Bottom of the lowest band, from local energies, in a simple cubic lattice with space group Pa3̄

A particle in the infinite continuum has H = −∇² + V, where

V = −1.5 C₁ + 6 C₂
C₁ = cos(2x + y) − cos(2x − y) + cyclic
C₂ = sin 2x cos y sin z + cyclic

Lengths are in units of a/2π and energies of (2πħ/a)²/2m, for a cube of side a. Reciprocal vectors G = (h, j, l) have integer entries, and |G|² = h² + j² + l². Bound the least energy E₀, which is measured from V's mean. “+ cyclic” adds the two images, under x → y → z → x, of all the terms before it in its sum.

Bounds are rounded outwards (lower ones down, upper ones up). Percentages come from the printed numbers.

Term by term V ≥ −(1.5×6 + 6×3) = −27, and subdividing the cell proves V ≥ v = −7.47. To improve on E₀ ≥ −7.47, write H = (∇ + ∇S)†·(∇ + ∇S) + ε, with S real and periodic. Here ε = V + ∇²S − |∇S|² is the local energy of exp(−S). The first term is nonnegative and annihilates exp(−S), so min ε ≤ E₀ ≤ max ε (Barta).

Build S from C₁ and C₂. Each symmetrized wave C below has −∇²C = tC, so its coefficient in ∇Cᵢ·∇Cⱼ is that in CᵢCⱼ times (tᵢ + tⱼ − t)/2.

wave | t | size at most
C₁ | 5 | 6
C₂ | 6 | 3
C₃ = cos x cos y cos z | 3 | 1
C₄ = cos 2x + cos 2y + cos 2z | 4 | 3
C₅ = cos(2x + 2y) + cos(2x − 2y) + cyclic | 8 | 6
C₆ = cos 2x sin 2y sin z + cyclic | 9 | 3
C₇ = cos 3x cos y cos z + cyclic | 11 | 3
C₈ = cos(3x + 2z) − cos(3x − 2z) + cyclic | 13 | 6
C₉ = sin 3x sin 2y cos z + cyclic | 14 | 3
C₁₀ = cos 3x sin y sin 2z + cyclic | 14 | 3
C₁₁ = cos 4x + cos 4y + cos 4z | 16 | 3
C₁₂ = sin 3x cos 2y sin 2z + cyclic | 17 | 3
C₁₃ = cos 3x cos 3y cos z + cyclic | 19 | 3
C₁₄ = cos(4x + 2y) + cos(4x − 2y) + cyclic | 20 | 6
C₁₅ = cos(4x + 2z) + cos(4x − 2z) + cyclic | 20 | 6
C₁₆ = cos 4x sin 2y sin z + cyclic | 21 | 3
C₁₇ = cos 3x sin 3y sin 2z + cyclic | 22 | 3
C₁₈ = cos 4x cos 2y cos 2z + cyclic | 24 | 3

C₁² = 3 − C₄ + 4 C₂ − 4 C₁₀ − C₁₁ + (1/2) C₁₄, so |∇C₁|² = 15 − 3 C₄ + 8 C₂ + 8 C₁₀ + 3 C₁₁ − (5/2) C₁₄
C₁C₂ = −(3/2) C₃ + (1/2) C₁ + (1/2) C₆ + C₇ + (1/4) C₈ + (1/2) C₁₂ − (1/2) C₁₃ + (1/2) C₁₆, so ∇C₁·∇C₂ = −6 C₃ + (3/2) C₁ + (1/2) C₆ − (1/4) C₈ − (3/2) C₁₂ + 2 C₁₃ − (5/2) C₁₆
C₂² = 3/8 + (1/4) C₂ − (1/16) C₅ + (1/4) C₉ − (1/4) C₁₀ − (1/8) C₁₁ − (1/16) C₁₄ + (1/16) C₁₅ − (1/4) C₁₇ + (1/8) C₁₈, so |∇C₂|² = 9/4 + (3/4) C₂ − (1/8) C₅ − (1/4) C₉ + (1/4) C₁₀ + (1/4) C₁₁ + (1/4) C₁₄ − (1/4) C₁₅ + (5/4) C₁₇ − (3/4) C₁₈

For S = s₁C₁ + s₂C₂, ε has mean −15 s₁² − 2.25 s₂², and its terms include C₁ times −1.5 − 5 s₁ − 3 s₁s₂ and C₂ times 6 − 6 s₂ − 8 s₁² − 0.75 s₂².

The coefficients −0.3 and 1 would make ∇²S cancel V. Tuned for a term-by-term estimate, S = −0.17 C₁ + 0.54 C₂ gives
ε = −1.0896 − 0.3746 C₁ + 2.3101 C₂ − 1.1016 C₃ + 0.0867 C₄ + 0.03645 C₅ + 0.0918 C₆ − 0.0459 C₈ + 0.0729 C₉ − 0.3041 C₁₀ − 0.1596 C₁₁ − 0.2754 C₁₂ + 0.3672 C₁₃ − 0.00065 C₁₄ + 0.0729 C₁₅ − 0.459 C₁₆ − 0.3645 C₁₇ + 0.2187 C₁₈.
The waves add up to at most 18.415 in size, so E₀ ≥ −19.51, which is no better than v.

Tuned for the true minimum, S = −0.15 C₁ + 0.6 C₂ gives
ε = −1.1475 − 0.48 C₁ + 1.95 C₂ − 1.08 C₃ + 0.0675 C₄ + 0.045 C₅ + 0.09 C₆ − 0.045 C₈ + 0.09 C₉ − 0.27 C₁₀ − 0.1575 C₁₁ − 0.27 C₁₂ + 0.36 C₁₃ − 0.03375 C₁₄ + 0.09 C₁₅ − 0.45 C₁₆ − 0.45 C₁₇ + 0.27 C₁₈.
Subdivision proves −3.30 ≤ ε ≤ 6.9 everywhere.

Since min ε is concave in S, it can be maximized numerically, and then proved by subdivision. The listed waves join S in order of their terms' sizes in the last ε above. The shortfall is measured from the upper end of −2.199 ≤ E₀ ≤ −2.198, which Ritz's method and a Schur complement give in 574 fully symmetric functions (the ground state is positive, so it has that symmetry).

waves in S | rounded coefficients of C₁, C₂ | E₀ ≥ | relative shortfall | time
C₁ and C₂ | −0.15, 0.60 | −3.28 | 49% | 0.4 s
+ C₁₆, C₁₇ | −0.15, 0.62 | −3.26 | 48% (little gain) | 0.6 s
+ C₃, C₁₀, C₁₃ | −0.16, 0.65 | −3.11 | 41% | 0.7 s
+ C₅, C₁₁, C₁₂, C₁₅, C₁₈ | −0.18, 0.73 | −2.60 | 18% | 0.8 s
+ C₄, C₆, C₇, C₈, C₉, C₁₄ | −0.19, 0.72 | −2.48 | 13% | 1.1 s

Second-order perturbation theory gives −1.5²×3/5 − 6²×(3/8)/6 ≈ −3.600, which is provably too low, by about 64% of |E₀|.

Scale V by λ, and compare the first row's bound and relative shortfall with those of the Schur complement on the 5 functions of least t, which lowers λV among the rest to a floor proved afresh for each λ. Barta's bounds use the unrounded coefficients.

λ | E₀ at most | floor of λV | rounded coefficients in S | Barta | Schur
0.25 | −0.19082 | −1.87 | −0.058, 0.21 | −0.389 (104%) | −0.19160 (0.41%)
1 | −2.198 | −7.47 | −0.15, 0.60 | −3.28 (49%) | −2.62 (19%)
4 | −16.9 | −29.9 | −0.36, 1.4 | −19.8 (17%) | −29.3 (73%)
16 | −90.9 | −120 | −0.79, 3.2 | −97.1 (6.8%) | −148.8 (64%)

Barta's bound is the higher only at λ = 4 and 16.